Sharing out the kinetic energy in Li₂H₈¹³⁺ as a centred heptagonal bipyramid

Nucleus 1 (charge 1) is at (0,0,0); nuclei 2–8 (charge 1) are at height z = 0, 0.8 from the z axis, at azimuths 0°, 360/7°, …, 2160/7°; nucleus 9 (charge 3) is at (0,0,0.64); nucleus 10 (charge 3) is at (0,0,−0.64). They are held fixed. An electron in ℝ³, at distances r₁, …, r₁₀ from them, has H = −½Δ − 1/r₁ − … − 1/r₈ − 3/r₉ − 3/r₁₀ in atomic units. How well do fragments of fewer than 10 nuclei bound its ground energy E from below?

Bounds are rounded outwards (lower ones down, upper ones up). Gaps, and the percentages of them closed, come from the printed bounds.

The point group D₇h makes the sites within {2–8} and {9,10} equivalent. The distances are
site | to 1 | to 2–8 | to 9,10
1 | – | 0.8 (×7) | 0.64 (×2)
2 | 0.8 | 0.694 (×2), 1.25 (×2), 1.56 (×2) | 1.02 (×2)
9 | 0.64 | 1.02 (×7) | 1.28

If H is an average of Hamiltonians with charges on fewer sites, E is at least the average of their ground energies, since H's ground state is a trial state for each of these fragments. If each fragment's weight is shared among its images under D₇h, it's enough to match the total charges 1 on {1}, 7 on {2–8} and 6 on {9,10}. Single atoms do best with charge 14 each and the weights 1/14, 1/2 and 3/7, which gives E ≥ −98. For more sites, a search with linear programs picks weights, and charges in steps of 1. Beyond pairs it skips some sets of sites, favouring the most spread out. Pairs are certified in spheroidal coordinates, larger fragments by Birman–Schwinger.

With nearest-neighbour pairs:
−½Δ − 1/r₁ − 9/r₉ (sites 0.64 apart) ≥ −42.07, weight 3/10
−½Δ − 2/r₁ − 9/r₉ ≥ −43.64, weight 1/5
−½Δ − 2/r₁ − 10/r₉ ≥ −53.14, weight 3/20
−½Δ − 10/r₂ − 10/r₃ (sites 0.694 apart) ≥ −64.99, weight 7/20
The charges add up: (3/10)(1) + (1/5)(2) + (3/20)(2) = 1 on {1}; (7/20)(20) = 7 on {2–8}; (3/10)(9) + (1/5)(9) + (3/20)(10) = 6 on {9,10}. So E ≥ −(3/10)(42.07) − (1/5)(43.64) − (3/20)(53.14) − (7/20)(64.99) ≥ −52.07.

With all pairs:
−½Δ − 7/r₁ − 7/r₂ (sites 0.8 apart) ≥ −34.04, weight 1/7
−½Δ − 7/r₂ − 7/r₅ (sites 1.56 apart) ≥ −29.01, weight 3/7
−½Δ − 7/r₉ − 7/r₁₀ (sites 1.28 apart) ≥ −30.03, weight 3/7
The charges add up: (1/7)(7) = 1 on {1}; (1/7)(7) + (3/7)(14) = 7 on {2–8}; (3/7)(14) = 6 on {9,10}. So E ≥ −(1/7)(34.04) − (3/7)(29.01) − (3/7)(30.03) ≥ −30.17.

With triples:
−½Δ − 4/r₁ − 5/r₂ − 5/r₅ (sites 0.8, 0.8, 1.56 apart) ≥ −22.02, weight 1/4
−½Δ − 4/r₂ − 4/r₄ − 4/r₆ (sites 1.25, 1.56, 1.25 apart) ≥ −14.85, weight 1/8
−½Δ − 4/r₂ − 4/r₉ − 4/r₁₀ (sites 1.02, 1.02, 1.28 apart) ≥ −16.68, weight 1/8
−½Δ − 5/r₂ − 5/r₉ − 5/r₁₀ ≥ −22.91, weight 1/2
The charges add up: (1/4)(4) = 1 on {1}; (1/4)(10) + (1/8)(12) + (1/8)(4) + (1/2)(5) = 7 on {2–8}; (1/8)(8) + (1/2)(10) = 6 on {9,10}. So E ≥ −(1/4)(22.02) − (1/8)(14.85) − (1/8)(16.68) − (1/2)(22.91) ≥ −20.91.

With quadruples:
−½Δ − 4/r₁ ≥ −8, weight 1/20
−½Δ − 4/r₁ − 2/r₂ − 1/r₄ − 2/r₆ (sites 0.8, 0.8, 0.8, 1.25, 1.56, 1.25 apart) ≥ −14.29, weight 1/5
−½Δ − 4/r₂ − 4/r₅ − 4/r₉ − 4/r₁₀ (sites 1.56, 1.02, 1.02, 1.02, 1.02, 1.28 apart) ≥ −20.50, weight 3/4
The charges add up: (1/20)(4) + (1/5)(4) = 1 on {1}; (1/5)(5) + (3/4)(8) = 7 on {2–8}; (3/4)(8) = 6 on {9,10}. So E ≥ −(1/20)(8) − (1/5)(14.29) − (3/4)(20.50) ≥ −18.64.

All 10 nuclei together, with 19 Sturmian shells each, give −17.0344 ≤ E ≤ −17.0250 in 2.2 s. Gaps are measured from −17.0250.
fragments | site sets tried | lower | gap/(−E) | previous gap closed | added time
atoms | 3 | −98 | 476% | – | –
nearest-neighbour pairs | 2 | −52.07 | 206% | 57% | 0.3 s
all pairs | 7 | −30.17 | 77% | 62% | 0.2 s
triples | 9 | −20.91 | 23% | 70% | 11 s
quadruples | 8 | −18.64 | 9.5% | 58% | 12 s

By weight, the chosen pairs are 1.33 apart, against 1.04 over all 45 pairs. Searching again without one pair and its equivalents takes −30.17 to −31.94 for {9,10}, −30.67 for {2,5} and −30.54 for {1,2}. The pair bound lets each fragment choose its own state, with these uncertified moments:
state | ⟨−½Δ⟩ | ⟨1/r⟩ at 1 | ⟨1/r⟩ at 2–8 | ⟨1/r⟩ at 9,10
{1,2}, charges 7, 7 | 22.1 | 4.01 | 4.01 | –
{2,5}, charges 7, 7 | 24.4 | – | 3.82 | –
{9,10}, charges 7, 7 | 24.2 | – | – | 3.87
all 10 | 3.8 | 2.25 | 1.16 | 1.74
On average they pay 24.0 of kinetic energy for 54.2 of attraction, where the real state pays 3.8 for 20.8.

The nuclei repel by at least 86.31, so the −52.07 from nearest-neighbour pairs, unlike the atoms' bound, puts this geometry above −4.5, the energy of Li²⁺ and 9 distant bare nuclei.